Temple and Schur bounds for Cr₅ as a centred tetrahedron

All 5 sites are Cr³⁺ (s = 3/2). H = Σ J Sᵢ·Sⱼ over 10 bonds (model values, cm⁻¹):
J = 22 on 3–5
J = 20 on 1–5, 2–5, 4–5
J = 5 on 3–4
J = 4 on 1–2, 1–3, 1–4, 2–3, 2–4
Bound E(S), the lowest energy of total spin S, and find the ground state's spin.

Bounds are rounded outwards (lower ones down, upper ones up), and the squared elements w and the terms of Schur's sum are rounded up. Errors and differences come from the printed numbers.

With S(…) summing spins, H is H₀ = 5 S₃·S₄ + 4 S₁·S(3,4) + 4 S(1,3,4)·S₂ + 20 S(1,2,3,4)·S₅ plus V = 2 S₃·S₅. If S(3,4), S(1,3,4) and S(1,2,3,4) have spins a, b and c, H₀ has Kambe's levels ε = 0.5 a(a+1) − 8 c(c+1) + 10 S(S+1) − 71.25. Also 2 S₃·S₅ ≥ −2×(3/2)×(3/2 + 1) = −7.5.

By Weyl, a sector's nth level is at least its nth ε − 7.5; ρ is this bound for n = 2. Its first Kambe state has ⟨H⟩ = η ≥ E, where each bond of V adds J × projection factors × the dot product of the groups it joins. V's squared elements w to other states follow from 6j symbols, and only nonzero ones are listed. Temple gives E ≥ η − Σw/(ρ − η) if η < ρ. The Schur complement gives E ≥ L if L < ρ and Σ w/(ε − 7.5 − L) ≤ η − L.

S = 9/2, 20 multiplets: (a, b, c) = (3, 9/2, 6) at ε = −153.75, (2, 7/2, 5) at −60.75, (3, 7/2, 5) at −57.75, (3, 9/2, 5) at −57.75, …
  η = −153.75 + 2×(1/4)×(−21/2) = −159, and ρ = −68.25.
  To (2, 7/2, 5) at −60.75: w = 2²×351/352 < 3.989
  To (3, 7/2, 5) at −57.75: w = 2²×117/352 < 1.33
  To (3, 9/2, 5) at −57.75: w = 2²×117/704 < 0.6648
  Temple: E ≥ −159 − 5.9838/90.75 ≥ −159.0660.
  Schur: L = −159.0652 works, as 3.989/90.8152 + 1.33/93.8152 + 0.6648/93.8152 ≤ 0.04393 + 0.01418 + 0.00709 = 0.0652 ≤ 0.0652.

S = 7/2, 30 multiplets: (a, b, c) = (2, 7/2, 5) at ε = −150.75, (3, 7/2, 5) at −147.75, (3, 9/2, 5) at −147.75, (1, 5/2, 4) at −72.75, …
  η = −150.75 + 2×(1/5)×(−9) = −154.35, and ρ = −155.25.
  To (3, 7/2, 5) at −147.75: w = 2²×27/100 = 1.08
  To (3, 9/2, 5) at −147.75: w = 2²×27/200 = 0.54
  To (1, 5/2, 4) at −72.75: w = 2²×77/50 = 6.16
  To (2, 5/2, 4) at −70.75: w = 2²×11/40 = 1.1
  To (2, 7/2, 4) at −70.75: w = 2²×11/100 = 0.44
  To (3, 5/2, 4) at −67.75: w = 2²×11/1600 = 0.0275
  To (3, 7/2, 4) at −67.75: w = 2²×11/1200 < 0.03667
  To (3, 9/2, 4) at −67.75: w = 2²×7/4800 < 0.005834
  Temple fails, as η ≥ ρ.
  Schur: L = −156.1848 works, as 1.08/0.9348 + 0.54/0.9348 + 6.16/75.9348 + 1.1/77.9348 + 0.44/77.9348 + 0.0275/80.9348 + 0.03667/80.9348 + 0.005834/80.9348 ≤ 1.15533 + 0.57767 + 0.08113 + 0.01412 + 0.00565 + 0.00034 + 0.00046 + 0.00008 = 1.83478 ≤ 1.8348.

Diagonalization certifies −159.061140 ≤ E(9/2) ≤ −159.061139. Errors from that upper end, relative to η − E ≈ −159 + 159.061139 = 0.061139, with Schur and Ritz keeping the lowest Kambe states exactly:
  Weyl: ≥ −161.25 (3580%)
  Temple: ≥ −159.0660 (8.0%)
  1 state: ≥ −159.0652 (6.6%), ≤ −159 (100%)
  2 states: ≥ −159.0623 (1.9%), ≤ −159.0413 (32%)
  4 states: ≥ −159.061143 (<0.01%), ≤ −159.061087 (0.085%)

For other spins Weyl gives E(5/2) ≥ −150.25 from (1, 5/2, 4), E(3/2) ≥ −137.25 from (0, 3/2, 3), E(1/2) ≥ −119.25 from (0, 3/2, 2), and no less for the rest. So S = 9/2 is lowest, by between −156.1848 + 159.061139 = 2.876339 and −154.35 + 159.06114 = 4.71114 cm⁻¹.